Contact forces on a line: energy bounds for AABB and AAABB with masses 4 : 1

Particles on a continuous line, at zero total momentum, have H = Σpᵢ²/2mᵢ − Σgᵢⱼ δ(xᵢ − xⱼ), with ħ = 1, masses m_A = 4 and m_B = 1, and couplings g_AA = 1, g_AB = 3 and g_BB = −1. Like particles are bosons. Bound the bottom E of the spectrum of AABB and AAABB, and test its stability.

Bounds given as decimals are rounded outwards (lower ones down, upper ones up), and decimal values of ε down. Percentages come from the printed numbers.

Pairs. If the kinetic energy is shared out as Σaᵢⱼpᵢⱼ², with pᵢⱼ conjugate to xᵢ − xⱼ, each attractive pair contributes at least −g²/4a. With μ the reduced mass, the naive a = 1/[2μ(N − 1)], for N particles, drops the pairs' overall motion, and Hall and Post's a = (mᵢ + mⱼ)/(2μΣm) does not. Their optimized version also mixes spectators' momenta into each pᵢⱼ (particles are numbered alphabetically). Percentages are gaps to the best upper bound, relative to its size.
For AABB, the attractive pairs AA and AB get a = (1/12, 5/24) and E ≥ −3 + 4 × (−54/5) = −231/5 (129%), or a = (1/5, 5/16) and E ≥ −5/4 + 4 × (−36/5) = −601/20 (49%). With p₁₂ = (p₁ − p₂)/2 and p₁₃ = (p₁ − p₃)/2 + (1/5)p₂ + (3/10)p₄, the shares can be a = (0.1111, 0.3858), rounded down, and E ≥ −25.58 (27%).
For AAABB, the attractive pairs AA and AB get a = (1/16, 5/32) and E ≥ 3 × (−4) + 6 × (−72/5) = −492/5 (134%), or a = (1/7, 25/112) and E ≥ 3 × (−7/4) + 6 × (−252/25) ≥ −65.73 (56%). With p₁₂ = (p₁ − p₂)/2 and p₁₄ = (p₁ − p₄)/2 + (15/88)(p₂ + p₃) + (1/4)p₅, the shares can be a = (0.08096, 0.2959), rounded down, and E ≥ −54.89 (30%).

Orderings. Cut space into the orderings of the particles, and split each contact's g into shares y and y′ for the two orderings that meet there. In one ordering, give the particles numbers u that step up by y from left to right. Completing the squares |∂ᵢΨ + 2mᵢuᵢΨ|², with Σmu shifted to 0, absorbs those shares and leaves the energy ε = −2[Σmu² − (Σmu)²/Σm], so E ≥ min ε. One choice is y = g/2. Another is Barta's, 2mᵢuᵢ = −∂ᵢ ln ψ for ψ = exp(−Σκᵢⱼ|xᵢ − xⱼ|) with κ = μg, and then ε is ψ's local energy. Mirror images are counted together.
For AABB, κ = 2 (AA), 12/5 (AB) and −1/2 (BB).
ordering | ε for y = g/2 | 2mu from ψ | its ε
AABB | −169/20 | −34/5, −14/5, 53/10, 43/10 | −601/20
ABAB | −261/5 | −34/5, 1/2, 2, 43/10 | −313/20
ABBA | −101/4 | −34/5, 1/2, −1/2, 34/5 | −11.81
BAAB | −53/4 | −43/10, −2, 2, 43/10 | −19.49
Halving is limited by ABAB, where u = (0, 3/2, 3, 9/2) and E ≥ −2[117/2 − 18²/10] = −261/5 (159%). Barta's choice is limited by AABB, and gives E ≥ −601/20 (49%).
For AAABB, κ = 2 (AA), 12/5 (AB) and −1/2 (BB).
ordering | ε for y = g/2 | 2mu from ψ | its ε
AAABB | −59/4 | −44/5, −24/5, −4/5, 77/10, 67/10 | −64.73
AABAB | −577/7 | −44/5, −24/5, 29/10, 4, 67/10 | −41.21
AABBA | −171/4 | −44/5, −24/5, 29/10, 19/10, 44/5 | −113/4
ABAAB | −2061/28 | −44/5, −19/10, 0, 4, 67/10 | −35.93
ABABA | −153 | −44/5, −19/10, 0, 19/10, 44/5 | −22.97
BAAAB | −20 | −67/10, −4, 0, 4, 67/10 | −48.89
Halving is limited by ABABA, where u = (0, 3/2, 3, 9/2, 6) and E ≥ −2[405/2 − 42²/14] = −153 (264%). Barta's choice is limited by AAABB, and gives E ≥ −64.73 (54%).

Best shares. Maximizing min ε, with y + y′ ≥ g at each contact, is a convex problem, whose solution is rounded here. The last column compares its multipliers with the orderings' probabilities in the best one-term trial state, each rounded so that they add up to 1. For AABB:
ordering | y | ε | probability
AABB | 0.5, 2.453, −0.5 | −20.51 | 0.331 / 0.274
ABAB | 1.042, 0.547, 1.625 | −20.51 | 0.304 / 0.335
ABBA | 1.375, −0.5, 1.375 | −20.50 | 0.073 / 0.095
BAAB | 1.958, 0.5, 1.958 | −20.51 | 0.292 / 0.296
So E ≥ −20.51 (1.7%, 0.06 s).
For AAABB:
ordering | y | ε | probability
AAABB | 0.5, 0.5, 3.11, −0.5 | −42.96 | 0.228 / 0.184
AABAB | 0.5, 1.72, −0.11, 2.16 | −43.00 | 0.197 / 0.199
AABBA | 0.5, 2.04, −0.5, 0.84 | −42.79 | 0.095 / 0.124
ABAAB | 0.38, 1.28, 0.5, 2.39 | −42.72 | 0.220 / 0.233
ABABA | 0.61, 0.96, 0.96, 0.61 | −43.13 | 0.055 / 0.072
BAAAB | 2.62, 0.5, 0.5, 2.62 | −42.94 | 0.205 / 0.188
So E ≥ −43.13, and with six decimals in y, E ≥ −42.90 (2.0%, 0.03 s).

Upper bounds. The state exp(−Σ c × gap between neighbours) is continuous if each rate c depends only on the two groups that the gap separates, and an ordering then has weight Π1/c, as does its mirror image.
For AABB, ψ has c = 34/5 (A|ABB), 43/10 (B|AAB), 48/5 (AA|BB) and 63/10 (AB|AB), and the weighted mean of its unrounded ε gives E ≤ −19.72. Rates (7.4, 4.2, 8.8, 7.2) give −20.05, and a sum of six such terms gives −20.16 (0.5 s).
For AAABB, ψ has c = 44/5 (A|AABB), 67/10 (B|AAAB), 68/5 (AA|ABB), 107/10 (AB|AAB) and 72/5 (BB|AAA), and the weighted mean of its unrounded ε gives E ≤ −40.91. Rates (10, 6.2, 14, 12, 13) give −41.87, and a sum of six such terms gives −42.07 (1.4 s).

Result. The same method bounds the fragments, whose energies are the break-up thresholds. For AABB, −20.51 ≤ E ≤ −20.16. The thresholds obey E(AAB) ≥ −11.32, E(AB) + E(AB) ≥ −7.20, E(ABB) ≥ −6.25 and E(BB) + E(AA) ≥ −1.00, so AABB is stable by at least 8.8. For AAABB, −42.90 ≤ E ≤ −42.07. The thresholds obey E(AAAB) ≥ −23.88, E(AABB) ≥ −20.51, E(AAB) + E(AB) ≥ −14.92 and E(ABB) + E(AA) ≥ −7.25, and the rest are no lower than the last, so AAABB is stable by at least 18.